Spectral gap of a quantum graph with eight vertices and 14 wires

The wires are AC, AD, BE, CF, DE, EF of length 1; AB, AE, AF, BC, BG, DF, DG, GH of length 2. The Hamiltonian is −d²/dx², with ψ continuous and outgoing slopes that add up to zero at each vertex, so λ₁ = 0. Bound the gap λ₂. Which wire's length matters most?

Bounds are rounded outwards (lower ones down, upper ones up). Percentages and ratios come from the printed bounds.

Cutting GH disconnects the graph, so rearrangement compares it only with an interval of the same length 22 (Nicaise): λ₂ ≥ π²/484 ≥ 0.0203.

From above, take ψ linear on each wire, with A = −2, B = −1, C = −3, D = −1, E = −2, F = −3, G = 7, H = 12.

wire | ℓ | ∫ψ′² | ∫ψ | ∫ψ²
AB | 2 | 1/2 | −3 | 14/3
AC | 1 | 1 | −5/2 | 19/3
AD | 1 | 1 | −3/2 | 7/3
AE | 2 | 0 | −4 | 8
AF | 2 | 1/2 | −5 | 38/3
BC | 2 | 2 | −4 | 26/3
BE | 1 | 1 | −3/2 | 7/3
BG | 2 | 32 | 6 | 86/3
CF | 1 | 0 | −3 | 9
DE | 1 | 1 | −3/2 | 7/3
DF | 2 | 2 | −4 | 26/3
DG | 2 | 32 | 6 | 86/3
EF | 1 | 1 | −5/2 | 19/3
GH | 2 | 25/2 | 19 | 554/3
all | 22 | 173/2 | −3/2 | 940/3

With its mean removed, λ₂ ≤ (173/2)/(940/3 − (−3/2)²/22) = 22836/82693 ≤ 0.2762.

On all such functions, ∫ψ′² − 0.24∫ψ² has the diagonal (2.86, 1.94, 2.18, 2.52, 3.1, 2.52, 1.02, 0.34) and the off-diagonals −1.04 for ℓ = 1 and −0.58 for ℓ = 2. Of its pivots 2.86, 1.82, 1.46, 1.97, 0.572, −14.0, 1.19, 0.057, one is negative, so these functions' gap exceeds 0.24. The rest of a general ψ vanishes at the vertices, adds its energy without a cross term, and costs at least π²/4. By Cauchy–Schwarz, 1/λ₂ ≤ 1/0.24 + 4/π², so λ₂ ≥ 0.2187. Dividing the wires into equal elements, the same two arguments give:

length | nodes | lower | upper | width/upper | time
1 | 16 | 0.2483 | 0.2548 | 2.6% | 2 ms
1/2 | 38 | 0.2492 | 0.2509 | 0.68% | 3 ms
1/4 | 82 | 0.24946 | 0.24986 | 0.16% | 7 ms
1/8 | 170 | 0.249516 | 0.249616 | 0.040% | 30 ms

On a wire of length ℓ, a solution of energy k² is fixed by its end values, which allows an exact count. The number of levels below k² is Σ⌊kℓ/π⌋ plus the number of negative Gaussian pivots of the vertex matrix with diagonal Σ cot kℓ and off-diagonals −1/sin kℓ.

Here every kℓ is below π, so only the pivots count.

k | pivots, A to H | count
0.49953 | 5.60, 3.51, 2.77, 3.77, 0.461, −85.9, 2.20, 2.0×10⁻⁵ | 1
0.49954 | 5.60, 3.51, 2.77, 3.77, 0.461, −86.0, 2.20, −2.7×10⁻⁵ | 2

The count alone gives 0.2495302 ≤ λ₂ ≤ 0.2495403, and its lower bound is 12 times the first one.

Shortening a wire cannot lower λ₂. Here each in turn loses a length of 1/2.

wire | trial ψ at its vertices | new λ₂ ≥ | new λ₂ ≤ | change of midpoint
BG | −1, 7 | 0.27734 | 0.27735 | +11%
DG | −1, 7 | 0.27927 | 0.27928 | +12%
GH | 7, 12 | 0.30753 | 0.30754 | +23%
BC | −1, −3 | 0.25258 | 0.25259 | +1.2%
DF | −1, −3 | 0.25249 | 0.25250 | +1.2%
AB | −2, −1 | 0.25211 | 0.25212 | +1.0%
AC | −2, −3 | 0.25202 | 0.25203 | +1.0%
AD | −2, −1 | 0.25492 | 0.25493 | +2.2%
AF | −2, −3 | 0.25253 | 0.25254 | +1.2%
BE | −1, −2 | 0.25313 | 0.25314 | +1.4%
DE | −1, −2 | 0.25212 | 0.25213 | +1.0%
EF | −2, −3 | 0.25274 | 0.25275 | +1.3%
AE | −2, −2 | 0.25175 | 0.25176 | +0.89%
CF | −3, −3 | 0.25224 | 0.25225 | +1.1%

Among these, the largest rise is 23%, for GH.